Casimir bounds for Mn₁₅ as a polyhedron of 8 triangles and 9 quadrilaterals

Sites 1…5, 7, 9, 11…15 are Mn³⁺ (s = 2); sites 6, 8, 10 are Mn²⁺ (s = 5/2). H = Σ J Sᵢ·Sⱼ over 30 bonds (model values, cm⁻¹):
J = 20 on the path 1–2–…–5, the path 11–12–…–15, 1–3, 2–4, 2–9, 3–5, 4–9, 7–12, 7–13, 11–14, 12–14, 13–15
J = 10 on 1–6, 1–10, 5–6, 5–8, 6–7, 6–15, 7–8, 8–9, 8–11, 9–10, 10–11, 10–15
Bound E₀, the lowest of its 5.3×10¹⁰ energies, by splitting H into solvable pieces.

Bounds, including those in the coupled state's steps, are rounded outwards (lower ones down, upper ones up). Gaps, the slack and its shares come from the printed numbers.

If H is a sum of pieces, E₀ is at least the sum of their lowest eigenvalues. S(A) sums the spins on the sites A, so S(A)² = Σ s(s+1) + 2Σ Sᵢ·Sⱼ. Two such spins of sizes a and b, coupled to c (written a ⊗ b → c), have S(A)·S(B) = [c(c+1) − a(a+1) − b(b+1)]/2. Images are under the 12 symmetries generated by (2 3)(5 9)(6 10)(7 11)(13 14), (1 5)(2 4)(7 15)(8 10)(12 14) and (1 7)(2 12)(3 13)(4 14)(5 15)(8 10)(9 11).

Minimizing each bond, E₀ ≥ −18×20×2×(2 + 1) − 12×10×2×(5/2 + 1) = −3000. That would need S₁·S(2,3,6,10) = −2×6 − 2×7 = −26, below its minimum −20.

A star is a site with some of its neighbours. A linear program shares the couplings among stars:
  10 S₁·S(2,3,6,10) ≥ −10×2×(9 + 1) = −200 [6 images]
  10 S₂·S(1,3,4,9) ≥ −10×2×(8 + 1) = −180 [6 images]
Pairs in several pieces get their full J: 2×10 = 20 on 1–2, 2–3 (and pairs equivalent by symmetry). So E₀ ≥ −6×200 − 6×180 = −2280. No weights do better: ⟨Sᵢ·Sⱼ⟩ = −4.375 on 1–2; −5.625 on 1–6; −4.625 on 2–3 (and images) obeys all such inequalities at this energy. But it makes S(2,3,4)² = 18 + 2×(−3×4.625) = −9.75, below its minimum 0.

Adding triangles:
  10 S₆·S(1,5,7,15) ≥ −10×(5/2)×(8 + 1) = −225; likewise S₈·S(5,7,9,11) and S₁₀·S(1,9,11,15)
  10 S(1,2,3)² ≥ 0; likewise S(2,4,9)², S(3,4,5)², S(7,12,13)², S(11,12,14)² and S(13,14,15)²
Subtract the squares' s(s+1) terms, 180×6 = 1080. So E₀ ≥ −3×225 − 1080 = −1755. Bicliques such as S(1,4)·S(2,3) gain nothing.

S(A)², S(B)² and S(A)·S(B) commute, so mixed pieces are solvable too, bonded or not:
  −1.2 S(1,6,10)·S(2,3,4) + 0.45 S(1,6,10)² + 0.6 S(2,3,4)² is least at 7 ⊗ 6 → 13: −1.2×42 + 0.45×56 + 0.6×42 = 0 [6 images]
  9.4 S₁·S(2,3,6,10) + 1.15 S(2,3,6,10)² is least at 2 ⊗ 8 → 6: 9.4×(−18) + 1.15×72 = −86.4 [6 images]
  −0.5 S(1,6)·S(3,4,5) + 0.1 S(1,6)² + 0.4 S(3,4,5)² is least at 1/2 ⊗ 0 → 1/2: −0.5×0 + 0.1×0.75 + 0.4×0 = 0.075 [12 images]
  5.7 S₂·S(1,3,4,9) + 1.45 S(1,3,4,9)² is least at 2 ⊗ 3 → 1: 5.7×(−8) + 1.45×12 = −28.2 [6 images]
  −1.8 S(1,2)·S(4,5) + 0.75 S(1,2)² + 0.75 S(4,5)² is least at 0 ⊗ 0 → 0: −1.8×0 + 0.75×0 + 0.75×0 = 0 [6 images]
  −0.6 S₆·S(1,3,10) + 0.3 S(1,3,10)² is least at 5/2 ⊗ 5/2 → 5: −0.6×6.25 + 0.3×8.75 = −1.125 [12 images]
  −0.1 S₁·S₅ ≥ −0.1×2×2 = −0.4; likewise S₁·S₉, S₅·S₉, S₇·S₁₁, S₇·S₁₅ and S₁₁·S₁₅
  −4 S₆·S₈ ≥ −4×(5/2)×(5/2) = −25; likewise S₆·S₁₀ and S₈·S₁₀
Pairs in several pieces get their full J: 9.4 + 5.7 + 2.9 + 1.5 + 2×0.8 + 0.6 − 0.5 − 1.2 = 20 on 1–2; 2×2.9 − 2×0.5 − 1.2 − 2×1.8 = 0 on 1–4; 2.9 − 0.1 − 2×0.5 − 1.8 = 0 on 1–5; 9.4 + 0.9 + 0.6 + 0.2 − 0.5 − 0.6 = 10 on 1–6; 2×5.7 + 2.9 + 2.3 + 3×1.2 + 2×0.8 − 1.8 = 20 on 2–3; 2.3 + 0.6 − 0.5 − 2×1.2 = 0 on 2–6; 2×2.3 − 2×0.5 − 2×0.6 − 2×1.2 = 0 on 2–10; 2×2.3 + 2×0.9 − 4×0.6 − 4 = 0 on 6–8 (and pairs equivalent by symmetry). Subtract the squares' s(s+1) terms, 102.9×6 + 24×8.75 = 827.4. So E₀ ≥ −6×86.4 + 12×0.075 − 6×28.2 − 12×1.125 − 6×0.4 − 3×25 − 827.4 = −1605.

Any state's mean energy bounds E₀ from above. A collinear state with 2, 3, 6, 8, 10, 12, 13 down frustrates 2–3, 4–5, 4–9, 11–14, 12–13, 14–15 and gives −12×80 − 12×50 + 6×80 = −1080. In a coupled state Sᵢ acts as gᵢS(A) (projection theorem), with g = 1 at first. Joining A to B adds the energy K times the product S(A)·S(B), where K = Σ J gᵢgⱼ over the bonds between them:
  Align S(1,5) to 4: g = 1/2.
  Align S(7,15) to 4: g = 1/2.
  Align S(8,10) to 5: g = 1/2.
  S₁₂ with S₁₄, 2 ⊗ 2 → 2: product (6 − 6 − 6)/2 = −3, K = 20, energy −60; g scales by 1/2 and 1/2.
  S₂ with S₄, 2 ⊗ 2 → 2: product (6 − 6 − 6)/2 = −3, K = 20, energy −60; g scales by 1/2 and 1/2.
  S(8,10) with S(12,14), 5 ⊗ 2 → 7: product (56 − 30 − 6)/2 = 10, K = 0, energy 0; g scales by (30 + 10)/56 = 5/7 and 2/7.
  S(2,4) with S(8,10,12,14), 2 ⊗ 7 → 9: product (90 − 6 − 56)/2 = 14, K = 0, energy 0; g scales by (6 + 14)/90 = 2/9 and 7/9.
  S(2,4,8,10,12,14) with S₁₁, 9 ⊗ 2 → 7: product (56 − 90 − 6)/2 = −20, K = 2×10×(5/18) + 2×20×(1/9) = 10, energy −200; g scales by (90 − 20)/56 = 5/4 and −1/4.
  S(2,4,8,10,11,12,14) with S₉, 7 ⊗ 2 → 5: product (30 − 56 − 6)/2 = −16, K = 2×20×(5/36) + 2×10×(25/72) = 12.5, energy −200; g scales by (56 − 16)/30 = 4/3 and −1/3.
  S(2,4,8…12,14) with S₆, 5 ⊗ 5/2 → 15/2: product (63.75 − 30 − 8.75)/2 = 12.5, K = 0, energy 0; g scales by (30 + 12.5)/63.75 = 2/3 and 1/3.
  S(1,5) with S₃, 4 ⊗ 2 → 2: product (6 − 20 − 6)/2 = −10, K = 2×20×(1/2) = 20, energy −200; g scales by (20 − 10)/6 = 5/3 and −2/3.
  S(1,3,5) with S(2,4,6,8…12,14), 2 ⊗ 15/2 → 11/2: product (35.75 − 6 − 63.75)/2 = −17, K = 2×20×(10/81)×(5/6) + 2×10×(1/3)×(5/6) + 2×10×(25/81)×(5/6) + 2×20×(−2/3)×(10/81) = 2800/243, energy < −195.884; g scales by (6 − 17)/35.75 = −4/13 and 17/13.
  S(1…6,8…12,14) with S₁₃, 11/2 ⊗ 2 → 15/2: product (63.75 − 35.75 − 6)/2 = 11, K = 2×20×(170/1053) = 6800/1053, energy < 71.036; g scales by (35.75 + 11)/63.75 = 11/15 and 4/15.
  S(1…6,8…14) with S(7,15), 15/2 ⊗ 4 → 7/2: product (15.75 − 63.75 − 20)/2 = −34, K = 2×10×(187/585)×(1/2) + 2×10×(935/3159)×(1/2) + 2×20×(374/3159)×(1/2) + 2×20×(4/15)×(1/2) = 4864/351, energy < −471.156.
So E₀ ≤ −2×60 − 3×200 − 195.884 + 71.036 − 471.156 < −1316.0, with S = 7/2.

method | certified E₀ | relative gap to −1425.5
30 bonds | ≥ −3000.0 | 110%
+ 165 stars | ≥ −2280.0 | 60%
+ 8 triangles | ≥ −1755.0 | 23%
+ 15 bicliques | ≥ −1755.0 | 23%
57 pieces as above | ≥ −1605.0 | 13%
best mixed pieces found on pairs, ≤ 6 connected sites, stars or bicliques (0.2 s) | ≥ −1600.3 | 12%
SDP, ⟨O†O⟩ ≥ 0 for O linear in the spins (15 moments, <0.1 s) | ≥ −1816.0 | 27%
SDP, O quadratic (547 moments, 0.6 s) | ≥ −1464.6 | 2.7%
collinear | ≤ −1080.0 | 24%
coupled | ≤ −1316.0 | 7.7%
matrix-product state (80 multiplets kept, S = 5/2, 7 s) | ≤ −1425.5 | 0

Uncertified ⟨Sᵢ·Sⱼ⟩, averaged over images, in the matrix-product state (coupled state in brackets): −3.02 (−2.96) on 1–2, −5.00 (−5.11) on 1–6, −0.83 (0.06) on 2–3. The last split's slack, −1425.5 + 1605 = 179.5, divides among its pieces by how far their means in that state (from unrounded correlations) exceed their minima:
piece | mean | minimum | share with images
−1.8 S(1,2)·S(4,5) + 0.75 S(1,2)² + 0.75 S(4,5)² | 6.7 | 0 | 22%
−1.2 S(1,6,10)·S(2,3,4) + 0.45 S(1,6,10)² + 0.6 S(2,3,4)² | 5.3 | 0 | 18%
5.7 S₂·S(1,3,4,9) + 1.45 S(1,3,4,9)² | −23.1 | −28.2 | 17%
−0.5 S(1,6)·S(3,4,5) + 0.1 S(1,6)² + 0.4 S(3,4,5)² | 2.4 | 0.075 | 16%
9.4 S₁·S(2,3,6,10) + 1.15 S(2,3,6,10)² | −82.1 | −86.4 | 14%
−0.6 S₆·S(1,3,10) + 0.3 S(1,3,10)² | 0.3 | −1.125 | 10%
−4 S₆·S₈ | −23.0 | −25 | 3%
−0.1 S₁·S₅ | −0.29 | −0.4 | <0.5%